Ising model on the ABC-stacked triangular lattice, with J₁, J₂ and h

The infinite ABC-stacked triangular lattice consists of the integer points (x, y, z) with x − y ≡ z mod 3, with metric R² = x² + xy + y² + 4z². Each site has a spin σ = ±1, and H = Σ J σᵢσⱼ − Σ h σᵢ, counting each pair once, with couplings labelled by symmetry class.

class | R² | example | pairs per site
1 | 3 | (0,0,0) to (1,1,0) | 3
2 | 5 | (0,0,0) to (1,0,1) | 3

Bound the ground-state energy per site, E₀, for (J₁, J₂, h) = (3, −2, 5), (2, 1, 13), (3, 1, 1), (3, −2, 1) and (4, −3, 14).

With spatial averages M = ⟨σ⟩ and C = ⟨σᵢσⱼ⟩, the energy per site is E = 3J₁C₁ + 3J₂C₂ − hM. An inequality that holds in every state of a small cluster can be averaged over all the cluster's symmetry images. That makes it a linear constraint on these moments in any configuration, periodic or not. Below, a, b, c, … are the values on a cluster's sites, in order, and brackets give the classes of their pairs. Each step adds a constraint that the last optimum violates, and minimizes E again. The steps were picked from a wider search, with the final certificate known.

For (3, −2, 5), E = −5M + 9C₁ − 6C₂. Term by term, E ≥ −20 at the moments (M, C₁, C₂) = (1, −1, 1).
On the pair a (0,0,0), b (1,1,0) [in class 1], L₁ = ⟨(1−a)(1−b)⟩ = 1 − 2M + C₁ ≥ 0. It was −2 at the last optimum; now linear programming gives E ≥ −15 at (0, −1, 1).
On the triangle a (0,0,0), b (1,1,0), c (1,0,1) [ab in class 1; ac, bc in 2], ⟨(a+b−c)²⟩ = 3 + 2C₁ − 4C₂ ≥ 1, as the sum is odd, so L₂ = 1 + C₁ − 2C₂ ≥ 0. It was −2; now E ≥ −9 at (0, −1, 0).
On (2,−1,0), (0,0,0), (1,1,0) [all pairs in class 1], (a+b+c)² ≥ 1 gives L₃ = 1 + 3C₁ ≥ 0. It was −2; now E ≥ −20/3 at (1/3, −1/3, 1/3).
On the tetrahedron a (2,−1,0), b (0,0,0), c (1,1,0), d (1,0,1) [ab, ac, bc in 1; ad, bd, cd in 2], ⟨(a+b+c−d−1)²⟩ = 5 − 4M + 6C₁ − 6C₂ ≥ 1, so L₄ = 2 − 2M + 3C₁ − 3C₂ ≥ 0. It was −2/3; now E ≥ −16/3 at (1/3, −1/3, 1/9).
The certificate is E + 16/3 = (1/2)L₁ + (5/6)L₃ + 2L₄, in which no term is negative. From above, a search of periodic cells suggests σ = −1 only where y ≡ 0 mod 3 (3-site cell). Per cell 6 of 9 and 4 of 9 pairs are antiparallel, which matches the optimum, so E₀ = −16/3.
Relative to the ordering energy (a uniformly random configuration’s energy minus this one’s), 16/3, the gap went 275%, 181%, 69%, 25%, 0, and dropping one constraint reopens it to 13% (L₁), 31% (L₃) or 25% (L₄). For general couplings the multipliers are (2J₂ + h)/2 on L₁, (6J₁ + 4J₂ − h)/6 on L₃ and −J₂ on L₄. Varying h alone, the proof holds for 4 ≤ h ≤ 10. Below 4 the structure is beaten by σ = −1 only where x + z ≡ 0 mod 2 (2-site cell), with moments (0, −1/3, 1/3). Above 10 it is beaten by σ = +1 everywhere, with moments (1, 1, 1).

For (2, 1, 13), E = −13M + 6C₁ + 3C₂. With L₁ to L₄, E ≥ −10 at (1, 1, −1).
On (0,0,0), (1,0,1) [in class 2], L₅ = ⟨(1−a)(1−b)⟩ = 1 − 2M + C₂ ≥ 0. It was −2; now E ≥ −22/3 at (1/3, −1/3, −1/3).
On the sites of L₄, ⟨(a+b+c+d−1)²⟩ = 5 − 8M + 6C₁ + 6C₂ ≥ 1, so L₆ = 2 − 4M + 3C₁ + 3C₂ ≥ 0. It was −4/3; now E ≥ −13/2 at (1/2, 0, 0).
The certificate is E + 13/2 = (33/8)L₁ + (9/8)L₅ + (5/8)L₆. Take σ = −1 only at (0,0,0), with periods (2,0,−1), (2,−2,1), (0,2,1) (4-site cell). Per cell 6 of 12 and 6 of 12 pairs are antiparallel, which matches the optimum, so E₀ = −13/2.
Relative to the ordering energy, 13/2, the gap went 54%, 13%, 0, and dropping one constraint reopens it to 17% (L₁), 23% (L₅) or 13% (L₆). As M = 1/2 − (3/8)L₁ − (3/8)L₅ + (1/8)L₆, any configuration within ε of E₀ has 1/2 − (1/3)ε ≤ M ≤ 1/2 + (1/5)ε.

For (3, 1, 1), E = −M + 9C₁ + 3C₂. With L₁ to L₆, E ≥ −11/2 at (−1/2, −1/3, −1).
On the sites of L₂, (a+b+c)² ≥ 1 gives L₇ = 1 + C₁ + 2C₂ ≥ 0. It was −4/3; now E ≥ −4 at (0, −1/3, −1/3).
The certificate is E + 4 = (19/8)L₃ + (1/4)L₆ + (9/8)L₇. Take σ = −1 only where y ≡ 0 mod 2 (2-site cell). Per cell 4 of 6 and 4 of 6 pairs are antiparallel, which matches the optimum, so E₀ = −4.
Relative to the ordering energy, 4, the gap went 38%, 0, and dropping one constraint reopens it to 113% (L₃), 8.3% (L₆) or 38% (L₇). The simpler choice of σ = +1 everywhere has moments (1, 1, 1), so the certificate's nonzero terms are L₃ = 4, L₆ = 4 and L₇ = 4, and it lies (19/8)·4 + (1/4)·4 + (9/8)·4 = 15 above the lower bound.

For (3, −2, 1), E = −M + 9C₁ − 6C₂. With L₁ to L₇, E ≥ −5 at (0, −1/3, 1/3).
The certificate is E + 5 = (9/4)L₂ + (7/4)L₃ + (1/2)L₄. Take σ = −1 only where x + z ≡ 0 mod 2 (2-site cell). Per cell 4 of 6 and 2 of 6 pairs are antiparallel, which matches the optimum, so E₀ = −5.
Relative to the ordering energy, 5, dropping one constraint reopens the gap to 60% (L₂), 70% (L₃) or 6.7% (L₄). For general couplings the multipliers are (−6J₂ − 3h)/4 on L₂, (4J₁ + 2J₂ − h)/4 on L₃ and h/2 on L₄. Varying J₂ alone, the proof holds for −11/2 ≤ J₂ ≤ −1/2. Below −11/2 the structure is beaten by σ = +1 everywhere, with moments (1, 1, 1). Above −1/2 it is beaten by σ = −1 only where y ≡ 0 mod 3 (3-site cell), with moments (1/3, −1/3, 1/9).

For (4, −3, 14), E = −14M + 12C₁ − 9C₂. With L₁ to L₇, E ≥ −11 at (1, 1, 1).
The certificate is E + 11 = 3L₁ + 3L₄ + 2(1 − M). Take σ = +1 everywhere. Per cell 0 of 3 and 0 of 3 pairs are antiparallel, which matches the optimum, so E₀ = −11.
Relative to the ordering energy, 11, dropping one constraint reopens the gap to 6.1% (L₄). Dropping just L₁ costs nothing. As C₂ = 1 + L₁ − (1/3)L₄ − (4/3)(1 − M), and C₂ ≤ 1 always, any configuration within ε of E₀ has 1 − (2/3)ε ≤ C₂ ≤ 1.

The searches whose results were kept took 0.8 s.